Symmetry sectors of the t–J model on a bow tie

The bonds ⟨ij⟩ are 1–2, 1–3, 2–3, 3–4, 3–5, 4–5. N electrons, at most one to a site, hop with amplitude −t and interact by Σ J(Sᵢ·Sⱼ − nᵢnⱼ/4). Enclose the lowest eigenvalue E₀, and find its symmetry, for
  (a) N = 2; t = −2; J = 1
  (b) N = 2; t = 1; J = 1
  (c) N = 2; t = 1; J = 4 on 1–2, 4–5 and 1 elsewhere

Bounds are rounded outwards (lower ones down, upper ones up), and the distance from E₀ to the levels of any other sector is rounded down.

(a) Label an empty site 0, and order the creation operators by site, ↑ before ↓. A symmetry relabels them, and reordering gives a sign. Take Sᶻ = 0, which every multiplet has. Split the 20 states by their signs under the site swap (1 2)(4 5), the site swap (1 4)(2 5) and ↑ ↔ ↓. In a sector, the amplitudes of a few configurations fix the rest, and each row below gives Hψ at one of them.

Sector (+ + +), on ↑0↓00: one level, 2.

Sector (+ + −), on ↑↓000, ↑0↓00, ↑00↓0, ↑000↓: [[−1, 4, 0, 0], [2, 1, 2, 2], [0, 4, 0, 4], [0, 4, 4, 0]]. Its characteristic polynomial is x⁴ − 41x² − 80x + 80 = (x + 4)(x³ − 4x² − 25x + 20). At x = −4 − u, x³ − 4x² − 25x + 20 is −(u³ + 16u² + 55u + 8), which has no zero for u ≥ 0. The lowest root is −4.

Sector (+ − +), on ↑0↓00, ↑00↓0, ↑000↓: [[2, 2, 2], [4, 0, 4], [4, 4, 0]]. Its polynomial is x³ − 2x² − 32x − 32 = (x + 4)(x² − 6x − 8). The factor x² − 6x − 8 first vanishes at 3 − √17 ≈ −1.12. The lowest root is −4.

Sector (+ − −), on ↑↓000, ↑0↓00: [[−1, 4], [2, 1]]. Each diagonal entry, less the sizes of the rest of its row, gives the start of a Gershgorin disc: −5, −1. So no level is below −5.

Sector (− + +), on ↑↓000, ↑0↓00, ↑000↓: [[0, 4, 0], [2, −2, 2], [0, 4, 0]]. Its polynomial is x³ + 2x² − 16x = x(x² + 2x − 16). The lowest root is −1 − √17 ≈ −5.1231.

Sector (− + −), on ↑0↓00, ↑00↓0: [[−3, 2], [4, 0]]. Gershgorin's discs start at −5, −4. So no level is below −5.

Sector (− − +), on ↑↓000, ↑0↓00, ↑00↓0: [[0, 4, 0], [2, −2, 2], [0, 4, 0]]. Its polynomial is that of (− + +).

Sector (− − −), on ↑0↓00, ↑000↓: [[−3, 2], [4, 0]]. Gershgorin's discs start at −5, −4. So no level is below −5.

So E₀ = −1 − √17 ≈ −5.1231, in sectors (− + +) and (− − +). Every level of the other sectors is at least 0.12 higher. A bound from the fully symmetric sector alone would have been false.

(b) Split the 20 states by their signs under the site swap (1 2)(4 5), the site swap (1 4)(2 5) and ↑ ↔ ↓.

Sector (+ + +), on ↑0↓00: one level, −1.

Sector (+ + −), on ↑↓000, ↑0↓00, ↑00↓0, ↑000↓: [[−1, −2, 0, 0], [−1, −2, −1, −1], [0, −2, 0, −2], [0, −2, −2, 0]]. Its polynomial is x⁴ + 3x³ − 8x² − 8x + 8 = (x − 2)(x³ + 5x² + 2x − 4). At x = −4.33 − u, x³ + 5x² + 2x − 4 is −(u³ + 7.99u² + 14.9467u + 0.0982…), and at x = −4.32 it has the other sign, about 0.050. The factor x − 2 vanishes at 2. So the lowest root lies between −4.33 and −4.32.

Sector (+ − +), on ↑0↓00, ↑00↓0, ↑000↓: [[−1, −1, −1], [−2, 0, −2], [−2, −2, 0]]. Gershgorin's discs start at −3, −4, −4. So no level is below −4.

Sector (+ − −), on ↑↓000, ↑0↓00: [[−1, −2], [−1, −2]]. Gershgorin's discs start at −3, −3. So no level is below −3.

Sector (− + +), on ↑↓000, ↑0↓00, ↑000↓: [[0, −2, 0], [−1, 1, −1], [0, −2, 0]]. Gershgorin's discs start at −2, −1, −2. So no level is below −2.

Sector (− + −), on ↑0↓00, ↑00↓0: [[0, −1], [−2, 0]]. Gershgorin's discs start at −1, −2. So no level is below −2.

Sector (− − +), on ↑↓000, ↑0↓00, ↑00↓0: [[0, −2, 0], [−1, 1, −1], [0, −2, 0]]. Gershgorin's discs start at −2, −1, −2. So no level is below −2.

Sector (− − −), on ↑0↓00, ↑000↓: [[0, −1], [−2, 0]]. Gershgorin's discs start at −1, −2. So no level is below −2.

So −4.33 ≤ E₀ ≤ −4.32, in sector (+ + −). Every level of the other sectors is at least 0.32 higher. Under ↑ ↔ ↓, total spin S has the sign (−1)^(N/2 − S), and only S = 0 and 1 occur. The spin is 0.

(c) Split the 20 states by their signs under the site swap (1 2)(4 5), the site swap (1 4)(2 5) and ↑ ↔ ↓.

Sector (+ + +), on ↑0↓00: one level, −1.

Sector (+ + −), on ↑↓000, ↑0↓00, ↑00↓0, ↑000↓: [[−4, −2, 0, 0], [−1, −2, −1, −1], [0, −2, 0, −2], [0, −2, −2, 0]]. Its polynomial is x⁴ + 6x³ − 2x² − 32x + 8 = (x − 2)(x³ + 8x² + 14x − 4). At x = −5.11 − u, x³ + 8x² + 14x − 4 is −(u³ + 7.33u² + 10.5763u + 0.0760…), and at x = −5.1 it is 0.029. The factor x − 2 vanishes at 2. So the lowest root lies between −5.11 and −5.1.

Sector (+ − +), on ↑0↓00, ↑00↓0, ↑000↓: [[−1, −1, −1], [−2, 0, −2], [−2, −2, 0]]. Gershgorin's discs start at −3, −4, −4. So no level is below −4.

Sector (+ − −), on ↑↓000, ↑0↓00: [[−4, −2], [−1, −2]]. Its polynomial is x² + 6x + 6. The lowest root is −3 − √3 ≈ −4.7321.

Sector (− + +), on ↑↓000, ↑0↓00, ↑000↓: [[0, −2, 0], [−1, 1, −1], [0, −2, 0]]. Gershgorin's discs start at −2, −1, −2. So no level is below −2.

Sector (− + −), on ↑0↓00, ↑00↓0: [[0, −1], [−2, 0]]. Gershgorin's discs start at −1, −2. So no level is below −2.

Sector (− − +), on ↑↓000, ↑0↓00, ↑00↓0: [[0, −2, 0], [−1, 1, −1], [0, −2, 0]]. Gershgorin's discs start at −2, −1, −2. So no level is below −2.

Sector (− − −), on ↑0↓00, ↑000↓: [[0, −1], [−2, 0]]. Gershgorin's discs start at −1, −2. So no level is below −2.

So −5.11 ≤ E₀ ≤ −5.1, in sector (+ + −). Every level of the other sectors is at least 0.36 higher. The spin is 0.